Bounding an observable with 2-RDM conditions: 8 electrons in 6 orbitals of hydrazoic acid with its N2–N3 bond stretched to 2.10 Å

Hydrazoic acid (HN₃, SMILES N=[N+]=[N-], with its heavy atoms numbered from the left), with its N2–N3 bond stretched from 1.12 to 2.10 Å. It lies in the xy plane. Bond lengths in Å: N1–N2 1.19. We keep 8 electrons in 6 atom-centred combinations of RHF/def2-SVP orbitals, and freeze the other 14. They are 1 = sp(N2), 2 = s(N3), 3 = pz(N3), 4 = pz(N1), 5 = pz(N2), 6 = p(N3).

H = Σ h_pq E_pq + ½ Σ (pq|rs)(E_pq E_rs − δ_qr E_ps), where E_pq = a_p†a_q + b_p†b_q, and a and b annihilate up and down electrons. Our bounds are for this finite model, defined by these rounded integrals, with h_pq = h_qp, (pq|rs) = (qp|rs) = (rs|pq) and all others zero. All energies are in millihartree.
h11 = −3562, h22 = −3727, h33 = −3236, h44 = −2272, h55 = −3116, h66 = −3370, h12 = −37, h16 = 59, h26 = 185, h34 = −1, h35 = −5, h45 = −137
(11|11) = 796, (11|22) = 285, (11|33) = 281, (11|44) = 325, (11|55) = 677, (11|66) = 310, (22|22) = 684, (22|33) = 660, (22|44) = 158, (22|55) = 240, (22|66) = 684, (33|33) = 686, (33|44) = 158, (33|55) = 239, (33|66) = 642, (44|44) = 732, (44|55) = 388, (44|66) = 164, (55|55) = 745, (55|66) = 256, (66|66) = 744
(12|12) = 1, (13|13) = 1, (14|14) = 3, (15|15) = 106, (16|16) = 4, (23|23) = 136, (26|26) = 138, (35|35) = 1, (36|36) = 36, (45|45) = 7, (56|56) = 1
(11|12) = −12, (11|16) = 1, (11|26) = −56, (11|35) = −4, (11|45) = −21, (22|12) = 2, (22|16) = 19, (22|26) = 4, (22|34) = 3, (22|35) = −3, (22|45) = −4, (33|16) = 17, (33|26) = −7, (33|34) = 3, (33|35) = −3, (33|45) = −3, (44|12) = −6, (44|16) = −1, (44|26) = −18, (44|34) = 2, (44|35) = −4, (44|45) = −11, (55|12) = −14, (55|16) = 2, (55|26) = −40, (55|35) = −9, (55|45) = −10, (66|12) = 3, (66|16) = 19, (66|26) = −15, (66|34) = 3, (66|35) = −2, (66|45) = −4
(12|16) = −1, (12|26) = 6, (13|15) = 1, (13|23) = −1, (13|36) = 1, (14|15) = −11, (14|23) = −1, (14|36) = 1, (15|23) = 9, (15|24) = 1, (15|25) = −4, (15|36) = −4, (15|46) = −1, (15|56) = −2, (16|26) = 7, (16|35) = −1, (16|45) = −1, (23|24) = 1, (23|25) = −1, (23|36) = −6, (23|56) = −3, (25|36) = −1, (26|35) = −2, (26|45) = 1

We want two-sided bounds on A = E53, the bond order between pz(N3) and pz(N2), in the lowest singlet. Which conditions matter for it? The variational 2-RDM (two-electron reduced density matrix) lower bound, or bootstrap, is a semidefinite program. Its unknowns are the one- and two-body moments (expectation values), and it minimizes ⟨H⟩ under conditions that the true state meets. The moments that it finds, the minimizer, need not be those of any state. They can be taken real, and averaged over spin rotations and the changes of orbitals' signs that leave H unchanged. We start with the sum rules ⟨N⟩ = 8, ⟨E_pq N⟩ = 8⟨E_pq⟩ and ⟨S²⟩ = 0, and with ⟨O†O⟩ ≥ 0 for every O that removes two electrons (the P condition), adds two (Q) or moves one (G). To bound A, we minimize ⟨A⟩ or ⟨−A⟩ instead, with the ceiling ⟨H⟩ ≤ −16098.61, which is just above the energy of the trial state. At each step we try further conditions, going on to larger ones, up to a limit, if none gains much. We shortlist them by their results, and from that list keep the cheapest that narrows the range at least three quarters as much as the best. Tables also give the gain in the energy bound.

For orbital 1, say, α1 = a1†a1, β1 = b1†b1, α1′ = 1 − α1, n1 = E11, m1 = 2 − n1, q1 = n1 − 1, S1 is its spin, and z1, s1 and d1 project on zero, single and double occupation. A configuration lists the number of electrons in each orbital. We compare with a trial state, here the lowest singlet eigenvector, at −16098.619. Its main configurations, with their weights rounded down, are 222110 59.5%, 222200 16.9%, 222020 9.3%, 122111 5.4%, 220112 2.4%, 122021 1.2%. Numbers are computed in floating point unless they are called proved. Proved bounds are rounded outwards. Unproved energies and gains can be off by 1 in their last digit, as we round them so that they add up. Working uses the printed numbers, an expectation value given without working uses the unrounded moments, and a 0 may be a small number rounded.

The trial state has ⟨A⟩ = 0.1234. Adding λA to H, made Hermitian, would change its energy by λ⟨A⟩ − ½χλ² to second order, with χ = 1.47 per hartree. So actual states with a small extra energy g can shift ⟨A⟩ by about √(2χg). P, Q and G bound the energy by −16101.740, which is g = 3.130 below the ceiling, and that suggests a range of ±0.0959. Diagonalizing H + λA for all λ shows that actual singlet states within that g shift it by −0.0972 and +0.0943 at most.

Step 1. The range is 0.0381 to 0.2333, a width of 0.1952. We always look at the end that is further from the trial state's value. Here that is the upper end, the minimizer of ⟨−A⟩. We show a few of the moments, rounded, in units of 10⁻⁴. We mostly pick ones that differ a lot from the trial state's, or that A or a test below depends on.
moment | meaning | trial state | minimizer
S2·S3 | spin correlation of s(N3) and pz(N3) | 0 | 6
S3·S4 | spin correlation of pz(N3) and pz(N1) | −77 | −279
S3·S5 | spin correlation of pz(N3) and pz(N2) | −51 | −259
E53 | an electron from pz(N3) to pz(N2) | 1234 | 2333
E61 | an electron from sp(N2) to p(N3) | −3825 | −4160
E43n4 | an electron from pz(N3) to pz(N1), times electrons in pz(N1) | −645 | −1146
E52E23 | electrons from s(N3) to pz(N2) and from pz(N3) to s(N3) | 12 | 34
Against the trial state, the minimizer changes the terms of H that move no electrons by +8.18. Among the others, it saves most on moving an electron from sp(N2) to p(N3) (−7.41), then an electron from pz(N3) to pz(N2) (−7.12).

In the first two steps we search separately for broken equations ⟨[H, E_pq]⟩ = 0, and may reserve a numbered test for one of them, even if other kinds of test promise more. To find the other numbered tests, we scan thousands of simple inequalities at the minimizer, and pick a few that it breaks, favouring short ones with a large estimated gain.

(1) An eigenstate's energy doesn't change to first order when pz(N3) is rotated into pz(N1), so ⟨[H, E43]⟩ = 0. We write out the commutator's largest terms, with the moments as plain numbers, and add the others last.
⟨[H, E43]⟩ = ⟨574 E43n4 − 190 E53 − 197 E43 + 30 E54 − 478 E43n6 + 149 E43q5 + 7 + …⟩ = 574(−0.1146) − 190(0.2333) − 197(−0.1966) + 30(0.8755) − 478(−0.0387) + 149(−0.0871) + 7 + 3.9 ≈ −28.69, which is impossible.

Erdahl's T2 condition is ⟨O†O + OO†⟩ ≥ 0 for any sum O of products of a creator followed by two annihilators. The three-body terms cancel. T2′ extends T2 by letting each of its two squares add its own single annihilators, on any of the same orbitals, to O.
(2) This tests the amplitude for moving an electron from pz(N3) to pz(N2) with the T2′ operators u = b2†a2b3, v = α2′a5 and w = β2′a5, writing (u,v) for ⟨u†v + vu†⟩.
(u,u) = ⟨α2β2′β3 + α2′β2β3′⟩ = ⟨½ m2 − z2 − ⅔ S2·S3⟩ = ½(200) − 96 − ⅔(6) = 0
(v,v) = ⟨α2′α5 + α2′α5′⟩ = ⟨½ m2⟩ = ½(200) = 100
(w,w) = ⟨β2′α5 + β2′α5′⟩ = ⟨½ m2⟩ = ½(200) = 100
(u,v) = ⟨−a5†b2†b3a2⟩ = ⟨⅙ E53m2 − ⅓ E52E23⟩ = ⅙(37) − ⅓(34) ≈ −5.2
(u,w) = ⟨a5†b2†b3a2⟩ = ⟨−⅙ E53m2 + ⅓ E52E23⟩ = −⅙(37) + ⅓(34) ≈ 5.2
(v,w) = ⟨α2′β2′⟩ = ⟨z2⟩ = 96
For O = 2u + v − w, (O,O) = 4(0) + 100 + 100 + 4(−5.2) − 4(5.2) − 2(96) ≈ −34, which is impossible. The trial state gives 14.4.

(3) The spin of pz(N3) can couple to s(N3) only while that holds one electron, and S2·S3 is −¾ in a singlet and ¼ in a triplet. So S2·S3 ≤ ¼ s2.
⟨¼ s2 − S2·S3⟩ = ¼(8) − 6 = −4, which is impossible. The trial state gives 1.3.

T1 is like T2, but for products of three annihilators. Braces limit O to some orbitals. Three sets in braces give the orbitals for each of O's three factors. Doublet or quartet limits O to that spin. We can ask that a few orbitals have a positive reduced density matrix, with only the electron numbers and spins that the other orbitals can complete. Its higher moments are new unknowns, shared with any other condition on those orbitals. A triangle inequality says that the probabilities of an occupation pattern on three spin orbitals and of its opposite have a nonnegative sum. The Brillouin conditions are ⟨[H, E_pq]⟩ = 0, which holds in any eigenstate.
A condition's cost is its number of Lagrange multipliers: one for an equation or inequality, and r(r + 1)/2 for each spin block with r rows, which makes 2034 for P, Q and G.
To search for good orbitals for a type of condition, we estimate the gains of many choices for the end that we look at, solve with up to three of the most promising, and list the best for that end. Other candidates may just take the orbitals of a numbered test. In all we solve with 14 conditions, and list 10.
condition | cost | energy gain | least ⟨A⟩ | greatest ⟨A⟩ | width
(1) alone | 1 | 0.000 | 0.0745 | 0.1999 | 0.1254
Brillouin conditions | 15 | 0.000 | 0.0821 | 0.1884 | 0.1063
density matrix of {2,3} | 15 | 0.017 | 0.0382 | 0.2329 | 0.1947
(3) for every choice of orbitals | 30 | 0.017 | 0.0382 | 0.2329 | 0.1947
density matrix of {3,4,5} | 91 | 0.151 | 0.0385 | 0.2261 | 0.1876
(2) for every choice of orbitals | 120 | 0.008 | 0.0382 | 0.2330 | 0.1948
density matrices of {1,2,6}, {2,3,5} and {3,4,5} | 273 | 0.336 | 0.0412 | 0.2236 | 0.1824
quartet T2 on {1,4,5,6} | 300 | 0.365 | 0.0450 | 0.2303 | 0.1853
T1 on {4,5,6}{4,5,6}{1,3,5,6} | 379 | 0.320 | 0.0416 | 0.2274 | 0.1858
all triangle inequalities | 440 | 0.026 | 0.0392 | 0.2333 | 0.1941
The Brillouin conditions close 0% of the energy gap, but 46% of the range. We keep (1) alone.

Step 2. We look at the upper end, the minimizer of ⟨−A⟩.
moment | meaning | trial state | minimizer
q5 | excess electrons in pz(N2) | −669 | −269
S3·S4 | spin correlation of pz(N3) and pz(N1) | −77 | −290
E53 | an electron from pz(N3) to pz(N2) | 1234 | 1999
E61 | an electron from sp(N2) to p(N3) | −3825 | −4297
E53n5 | an electron from pz(N3) to pz(N2), times electrons in pz(N2) | 762 | 1393

(4) An eigenstate's energy doesn't change to first order when pz(N2) is rotated into pz(N3), so ⟨[H, E35]⟩ = 0.
⟨[H, E35]⟩ = ⟨−504 E53n5 + 189 E43 + 26 + 386 E53n6 + 112 E53 + 396 E53m1 − 230 E53q4 + …⟩ = −504(0.1393) + 189(−0.1638) + 26 + 386(0.0587) + 112(0.1999) + 396(0.0524) − 230(0.0542) + 8.21 ≈ −13.62, which is impossible.

(5) X = q4 + q5, the electrons in pz(N1) and pz(N2) less 2, takes integer values, so X² ≥ X.
⟨X⟩ = ⟨q4 + q5⟩ = 902 + (−269) = 633
⟨X²⟩ = ⟨2 − s4 − s5 + 2 q4q5⟩ = 20000 − 6931 − 6700 + 2(−2887) = 595
⟨½X(X − 1)⟩ = ½(595) − ½(633) = −19, which is impossible. The trial state gives 21.5.

We solve with 15 conditions, and list 8.
condition | cost | energy gain | least ⟨A⟩ | greatest ⟨A⟩ | width
(4) alone | 1 | 0.000 | 0.0819 | 0.1920 | 0.1101
Brillouin conditions | 15 | 0.000 | 0.0821 | 0.1884 | 0.1063
(5) for every choice of orbitals | 15 | 0.000 | 0.0745 | 0.1992 | 0.1247
density matrix of {4,5} | 15 | 0.000 | 0.0745 | 0.1992 | 0.1247
quartet T1 on {1,2,3,4,5} | 55 | 0.000 | 0.0745 | 0.1999 | 0.1254
T2 on {3,4,5}†{4,5}{3,4,5} | 345 | 0.028 | 0.0745 | 0.1979 | 0.1234
quartet T2 on {1,3,4,5,6}†{3,5,6}{4,5,6} | 465 | 0.233 | 0.0765 | 0.1930 | 0.1165
density matrix of {1,4,5,6} | 507 | 1.947 | 0.0925 | 0.1662 | 0.0737
We keep the density matrix of {1,4,5,6}.

Step 3. We look at the upper end, the minimizer of ⟨−A⟩.
moment | meaning | trial state | minimizer
q5 | excess electrons in pz(N2) | −669 | −495
S1·S6 | spin correlation of sp(N2) and p(N3) | −617 | −728
S3·S4 | spin correlation of pz(N3) and pz(N1) | −77 | −175
E53 | an electron from pz(N3) to pz(N2) | 1234 | 1662
E61 | an electron from sp(N2) to p(N3) | −3825 | −4030

(6) This tests the amplitude for moving an electron from pz(N3) to pz(N2) with the T2 operators u = b1†a3a6, v = b1†a5a6 and w = b6†a3a6.
(u,u) = ⟨β1′α3α6 + β1α3′α6′⟩ = ⟨½ m3 − ¼ m1m3 + ¼ m1n6 − ¼ m3n6 + ⅓ S1·S3 + ⅓ S1·S6 + ⅓ S3·S6⟩ = 91
(v,v) = ⟨β1′α5α6 + β1α5′α6′⟩ = ⟨½ − ¼ m1 − ½ q5 − ¼ n6 + ¼ m1q5 + ¼ m1n6 + ¼ q5n6 + ⅓ S1·S5 + ⅓ S1·S6 + ⅓ S5·S6⟩ = 4605
(w,w) = ⟨α3α6β6′ + α3′α6′β6⟩ = ⟨½ n6 − d6 + ⅔ S3·S6⟩ = 500
(u,v) = ⟨−a5†a3 + a5†a3β1′ + a5†a3α6⟩ = ⟨−½ E53 + ⅓ E53m1 + ⅙ E53n6 − ⅙ E51E13 − ⅙ E63E56⟩ = −637
(u,w) = ⟨b6†b1α3′ − b6†b1α6⟩ = ⟨−½ E61n6 + ⅓ E61m3 − ⅙ E63E31⟩ = 0
(v,w) = ⟨−a5†b6†b1a3⟩ = ⟨−⅙ E51E63 − ⅓ E61E53⟩ = 485
For O = 7u + v − w, (O,O) = 49(91) + 4605 + 500 + 14(−637) − 14(0) − 2(485) = −324, which is impossible. The trial state gives 348.

The stability condition is ⟨[O†, [H, O]]⟩ ≥ 0 for every combination O of the E_pq, which keeps N and S and so can't lower the energy.
We solve with 15 conditions, and list 9.
condition | cost | energy gain | least ⟨A⟩ | greatest ⟨A⟩ | width
Brillouin conditions | 15 | 0.005 | 0.0998 | 0.1577 | 0.0579
T2 on {1,6}†{6}{3,5} | 46 | 0.047 | 0.0925 | 0.1649 | 0.0724
all triangle inequalities | 440 | 0.000 | 0.0925 | 0.1662 | 0.0737
density matrix of {1,3,5,6} | 507 | 0.351 | 0.0931 | 0.1575 | 0.0644
T2′ on {3,4,5} | 606 | 0.044 | 0.0927 | 0.1632 | 0.0705
stability condition | 666 | 0.000 | 0.0925 | 0.1662 | 0.0737
T1 on {3,4,5}{3,4,5}{1,2,4,5,6} | 685 | 0.052 | 0.0935 | 0.1640 | 0.0705
quartet T2 on {1,2,5,6}†{2,3,5,6}{3,4,5,6} | 820 | 0.251 | 0.0932 | 0.1596 | 0.0664
T1 on {1,2,3,5,6} | 875 | 0.158 | 0.0930 | 0.1635 | 0.0705
We keep the Brillouin conditions.

Step 4. We look at the upper end, the minimizer of ⟨−A⟩.
moment | meaning | trial state | minimizer
S3·S4 | spin correlation of pz(N3) and pz(N1) | −77 | −144
S3·S5 | spin correlation of pz(N3) and pz(N2) | −51 | −99
E53 | an electron from pz(N3) to pz(N2) | 1234 | 1577
E43q5 | an electron from pz(N3) to pz(N1), times excess electrons in pz(N2) | −452 | −640
E53E45 | electrons from pz(N3) to pz(N2) and from pz(N2) to pz(N1) | 1730 | 2064

(7) This tests the amplitude for moving an electron from pz(N3) to pz(N1) with the T2 operators u = b3†a4a5, v = b3†a3a5 and w = b4†a3a5.
(u,u) = ⟨β3′α4α5 + β3α4′α5′⟩ = ⟨¼ − ¼ q4 − ¼ q5 + ¼ m3q4 + ¼ m3q5 + ¼ q4q5 + ⅓ S3·S4 + ⅓ S3·S5 + ⅓ S4·S5⟩ = 3
(v,v) = ⟨α3β3′α5 + α3′β3α5′⟩ = ⟨½ m3 − z3 + ⅔ S3·S5⟩ = 111
(w,w) = ⟨α3β4′α5 + α3′β4α5′⟩ = ⟨¼ − ¼ q4 + ¼ q5 + ¼ m3q4 − ¼ m3q5 − ¼ q4q5 + ⅓ S3·S4 + ⅓ S3·S5 + ⅓ S4·S5⟩ = 1126
(u,v) = ⟨−a4†a3 + a4†a3β3′ + a4†a3α5⟩ = ⟨−⅓ E43 + ½ E43m3 + ⅙ E43q5 − ⅙ E53E45⟩ = −2
(u,w) = ⟨−a4†b4†b3a3⟩ = ⟨−½ E43²⟩ = 50
(v,w) = ⟨b4†b3α3′ − b4†b3α5⟩ = ⟨−⅓ E43 + ½ E43m3 − ⅓ E43q5 − ⅙ E53E45⟩ = 318
For O = 6u + 3v − w, (O,O) = 36(3) + 9(111) + 1126 + 36(−2) − 12(50) − 6(318) = −347, which is impossible. The trial state gives 406.

We solve with 12 conditions, and list 6.
condition | cost | energy gain | least ⟨A⟩ | greatest ⟨A⟩ | width
(7) with any coefficients | 6 | 0.000 | 0.0998 | 0.1575 | 0.0577
T2 on {3,4}†{5}{3,4} | 46 | 0.000 | 0.1000 | 0.1574 | 0.0574
T1 on {1,5}{3,4}{1,2,3,4,5} | 336 | 0.011 | 0.1016 | 0.1563 | 0.0547
T1 on {1,3,4,5,6} | 875 | 0.045 | 0.1022 | 0.1550 | 0.0528
T2 on {1,3,4,5}†{3,4}{3,5,6} | 1200 | 0.041 | 0.1001 | 0.1554 | 0.0553
quartet T2 on {1,3,4,5,6}†{2,4,5,6}{3,4,5,6} | 1275 | 0.368 | 0.1023 | 0.1486 | 0.0463
We keep quartet T2 on {1,3,4,5,6}†{2,4,5,6}{3,4,5,6}.

Step 5. We look at the upper end, the minimizer of ⟨−A⟩. The unit is now 10⁻⁵.
moment | meaning | trial state | minimizer
m3 | holes in pz(N3) | 8818 | 9851
S3·S4 | spin correlation of pz(N3) and pz(N1) | −770 | −1336
E53 | an electron from pz(N3) to pz(N2) | 12340 | 14856
E61 | an electron from sp(N2) to p(N3) | −38255 | −38983
E21n6 | an electron from sp(N2) to s(N3), times electrons in p(N3) | 360 | 811

(8) This tests the amplitude for moving an electron from sp(N2) to p(N3) with the T2 operators u = b2†a2a6, v = b1†a2a6 and w = b6†a2a6.
(u,u) = ⟨α2β2′α6 + α2′β2α6′⟩ = ⟨½ m2 − z2 + ⅔ S2·S6⟩ = 35
(v,v) = ⟨β1′α2α6 + β1α2′α6′⟩ = ⟨½ m2 − ¼ m1m2 + ¼ m1n6 − ¼ m2n6 + ⅓ S1·S2 + ⅓ S1·S6 + ⅓ S2·S6⟩ = 137
(w,w) = ⟨α2α6β6′ + α2′α6′β6⟩ = ⟨½ n6 − d6 + ⅔ S2·S6⟩ = 4658
(u,v) = ⟨b2†b1α2′ − b2†b1α6⟩ = ⟨½ m2E21 − ⅓ E21n6 − ⅙ E61E26⟩ = −5
(u,w) = ⟨b6†b2α2′ − b6†b2α6⟩ = ⟨−½ E62n6 + ½ E62m2⟩ = 246
(v,w) = ⟨b6†b1α2′ − b6†b1α6⟩ = ⟨−½ E61n6 + ⅓ E61m2 − ⅙ E62E21⟩ = 657
For O = 7u + 5v − w, (O,O) = 49(35) + 25(137) + 4658 + 70(−5) − 14(246) − 10(657) = −566, which is impossible. The trial state gives 596.

We solve with 9 conditions, and list 7.
condition | cost | energy gain | least ⟨A⟩ | greatest ⟨A⟩ | width
density matrix of {1,2,6} | 91 | 0.130 | 0.1033 | 0.1475 | 0.0442
(8) for every choice of orbitals | 120 | 0.008 | 0.1023 | 0.1485 | 0.0462
T2′ on {1,2,4,5,6}†{2}{5,6} | 520 | 0.012 | 0.1023 | 0.1484 | 0.0461
T2 on {1,2}†{1,2}{1,4,5,6} | 570 | 0.016 | 0.1024 | 0.1485 | 0.0461
stability condition | 666 | 0.000 | 0.1023 | 0.1486 | 0.0463
density matrices of {1,2,5,6} and {1,3,4,5} | 1014 | 0.432 | 0.1097 | 0.1400 | 0.0303
quartet T2 on {1,2,3,6}†{1,3,4,5,6}{2,3,4,5,6} | 1830 | 0.179 | 0.1039 | 0.1460 | 0.0421
We keep the density matrices of {1,2,5,6} and {1,3,4,5}.

For comparison, we add whole conditions to P, Q and G in place of ours.
condition | cost | energy gap | width | width with the Brillouin conditions too
all of T1 | 2695 | 2.172 | 0.1604 | 0.0789
all of T2′ | 30201 | 0.078 | 0.0321 | 0.0146

For the conditions that we kept, the Lagrange multipliers write A and −A as constants plus terms with nonnegative expectation values (sum-of-squares certificates, too long to print). Rounding them and the trial state, checking in exact arithmetic and rounding the result outwards proves 0.1096 ≤ ⟨A⟩ ≤ 0.1401.